Temple's inequality for hard-core bosons on a square antiprism

The bonds ⟨ij⟩ are 1–2, 1–3, 1–7, 1–8, 2–3, 2–4, 2–8, 3–4, 3–5, 4–5, 4–6, 5–6, 5–7, 6–7, 6–8, 7–8. N bosons, at most one to a site, have H = Σ [V nᵢnⱼ − t(bᵢ†bⱼ + bⱼ†bᵢ)]. Enclose the lowest eigenvalue E₀ for
  (a) N = 4; t = 1; V = −1
  (b) N = 4; t = 1; V = 4

Bounds on energies and overlaps are rounded outwards (lower ones down, upper ones up). Percentages come from the rounded numbers as printed.

(a) No off-diagonal element is positive, so by Perron–Frobenius some ground state is nonnegative and has every symmetry. Up to the site permutations (1 2 3 4 5 6 7 8) and (1 3)(4 8)(5 7), the amplitudes (with their weights) are ψ₁ on 11110000 (8), ψ₂ on 11101000 (16), ψ₃ on 11100100 (8), ψ₄ on 11011000 (8), ψ₅ on 11010100 (16), ψ₆ on 11010010 (8), ψ₇ on 11001100 (4), ψ₈ on 10101010 (2). The weight w counts the configurations that share an amplitude. H is symmetric for the squared norm Σ wψ², and ⟨H⟩ = Σ wψ(Hψ)/Σ wψ². On the amplitudes, H acts as
  (Hψ)₁ = −5ψ₁ − 2ψ₂ − 2ψ₃ − 2ψ₄
  (Hψ)₂ = −ψ₁ − 6ψ₂ − ψ₃ − ψ₄ − 2ψ₅ − ψ₆
  (Hψ)₃ = −2ψ₁ − 2ψ₂ − 3ψ₃ − 2ψ₅ − 2ψ₆ − 2ψ₇
  (Hψ)₄ = −2ψ₁ − 2ψ₂ − 3ψ₄ − 2ψ₅ − 2ψ₆ − 2ψ₇
  (Hψ)₅ = −2ψ₂ − ψ₃ − ψ₄ − 5ψ₅ − 2ψ₆ − ψ₇ − ψ₈
  (Hψ)₆ = −2ψ₂ − 2ψ₃ − 2ψ₄ − 4ψ₅ − 3ψ₆
  (Hψ)₇ = −4ψ₃ − 4ψ₄ − 4ψ₅ − 2ψ₇
  (Hψ)₈ = −8ψ₅ − 4ψ₈

Delete row and column 5. What is left maps (5, 4, 5, 5, 4, 5, 1) to (−53, −43, −51, −51, −40, −50, −4), so none of its levels is below the smallest entry-by-entry ratio of the second vector to the first (Barta). By interlacing, the second level of these equations is at least β = −43/4. Then ⟨(H − E₀)(H − β)⟩ ≥ 0 gives E₀ ≥ ⟨H⟩ − σ²/(β − ⟨H⟩), for a state of variance σ² with ⟨H⟩ < β (Temple), while E₀ ≤ ⟨H⟩.

ψ = (3, 3, 4, 4, 4, 4, 4, 3) has Hψ = (−37, −41, −48, −48, −49, −50, −56, −44), and
  ⟨ψ|ψ⟩ = 72 + 144 + 128 + 128 + 256 + 128 + 64 + 18 = 938
  ⟨ψ|Hψ⟩ = −888 − 1968 − 1536 − 1536 − 3136 − 1600 − 896 − 264 = −11824
  ⟨Hψ|Hψ⟩ = 10952 + 26896 + 18432 + 18432 + 38416 + 20000 + 12544 + 3872 = 149544
So ⟨H⟩ = −11824/938 = −5912/469 ≤ −12.6055 and σ² = 149544/938 − (11824/938)² ≈ 0.5288. In terms of the three sums, Temple's bound is (β⟨ψ|Hψ⟩ − ⟨Hψ|Hψ⟩)/(β⟨ψ|ψ⟩ − ⟨ψ|Hψ⟩), so E₀ ≥ [−(43/4)·(−11824) − 149544]/[−(43/4)·938 + 11824] ≥ −12.8906.

ψ = (10, 12, 14, 14, 14, 14, 16, 13) has Hψ = (−130, −152, −174, −174, −179, −178, −200, −164), and
  ⟨ψ|ψ⟩ = 800 + 2304 + 1568 + 1568 + 3136 + 1568 + 1024 + 338 = 12306
  ⟨ψ|Hψ⟩ = −10400 − 29184 − 19488 − 19488 − 40096 − 19936 − 12800 − 4264 = −155656
  ⟨Hψ|Hψ⟩ = 135200 + 369664 + 242208 + 242208 + 512656 + 253472 + 160000 + 53792 = 1969200
So ⟨H⟩ = −155656/12306 ≤ −12.6487 and σ² = 1969200/12306 − (155656/12306)² ≈ 0.0276. Then E₀ ≥ [−(43/4)·(−155656) − 1969200]/[−(43/4)·12306 + 155656] ≥ −12.6634. This state's squared overlap with the ground state is at least (β − ⟨H⟩)/(β − E₀) (Eckart), and so by the lower bound at least 0.992.

Hence −12.6634 ≤ E₀ ≤ −12.6487, a gap of 0.19% of the trial energy's depth below the best unsymmetrized configuration (at −5). Numerically (uncertified) E₀ ≈ −12.6514, so the lower bound has 82% of the slack.

(b) Now
  (Hψ)₁ = 20ψ₁ − 2ψ₂ − 2ψ₃ − 2ψ₄
  (Hψ)₂ = −ψ₁ + 14ψ₂ − ψ₃ − ψ₄ − 2ψ₅ − ψ₆
  (Hψ)₃ = −2ψ₁ − 2ψ₂ + 12ψ₃ − 2ψ₅ − 2ψ₆ − 2ψ₇
  (Hψ)₄ = −2ψ₁ − 2ψ₂ + 12ψ₄ − 2ψ₅ − 2ψ₆ − 2ψ₇
  (Hψ)₅ = −2ψ₂ − ψ₃ − ψ₄ + 10ψ₅ − 2ψ₆ − ψ₇ − ψ₈
  (Hψ)₆ = −2ψ₂ − 2ψ₃ − 2ψ₄ − 4ψ₅ + 12ψ₆
  (Hψ)₇ = −4ψ₃ − 4ψ₄ − 4ψ₅ + 8ψ₇
  (Hψ)₈ = −8ψ₅ + 16ψ₈

Delete row and column 7. What is left maps (1, 2, 3, 3, 4, 4, 3) to (4, 9, 14, 14, 19, 16, 16), so β = 4.

ψ = (1, 1, 2, 2, 2, 2, 4, 1) has Hψ = (10, 3, 4, 4, 5, 6, 8, 0), and
  ⟨ψ|ψ⟩ = 8 + 16 + 32 + 32 + 64 + 32 + 64 + 2 = 250
  ⟨ψ|Hψ⟩ = 80 + 48 + 64 + 64 + 160 + 96 + 128 = 640
  ⟨Hψ|Hψ⟩ = 800 + 144 + 128 + 128 + 400 + 288 + 256 = 2144
So ⟨H⟩ = 640/250 = 2.56 and σ² = 2144/250 − (640/250)² = 2.0224. Then E₀ ≥ [4·640 − 2144]/[4·250 − 640] = 52/45 ≥ 1.1555.

ψ = (2, 3, 7, 7, 7, 6, 15, 4) has Hψ = (6, 6, 18, 18, 19, 10, 36, 8), and
  ⟨ψ|ψ⟩ = 32 + 144 + 392 + 392 + 784 + 288 + 900 + 32 = 2964
  ⟨ψ|Hψ⟩ = 96 + 288 + 1008 + 1008 + 2128 + 480 + 2160 + 64 = 7232
  ⟨Hψ|Hψ⟩ = 288 + 576 + 2592 + 2592 + 5776 + 800 + 5184 + 128 = 17936
So ⟨H⟩ = 7232/2964 = 1808/741 ≤ 2.4400 and σ² = 17936/2964 − (7232/2964)² ≈ 0.0979. Then E₀ ≥ [4·7232 − 17936]/[4·2964 − 7232] = 687/289 ≥ 2.3771. This state's squared overlap with the ground state is at least 0.961.

Hence 2.3771 ≤ E₀ ≤ 2.4400, a gap of 1.1% of the trial energy's depth below the best unsymmetrized configuration (at 8). Numerically E₀ ≈ 2.4320, so the lower bound has 87% of the slack.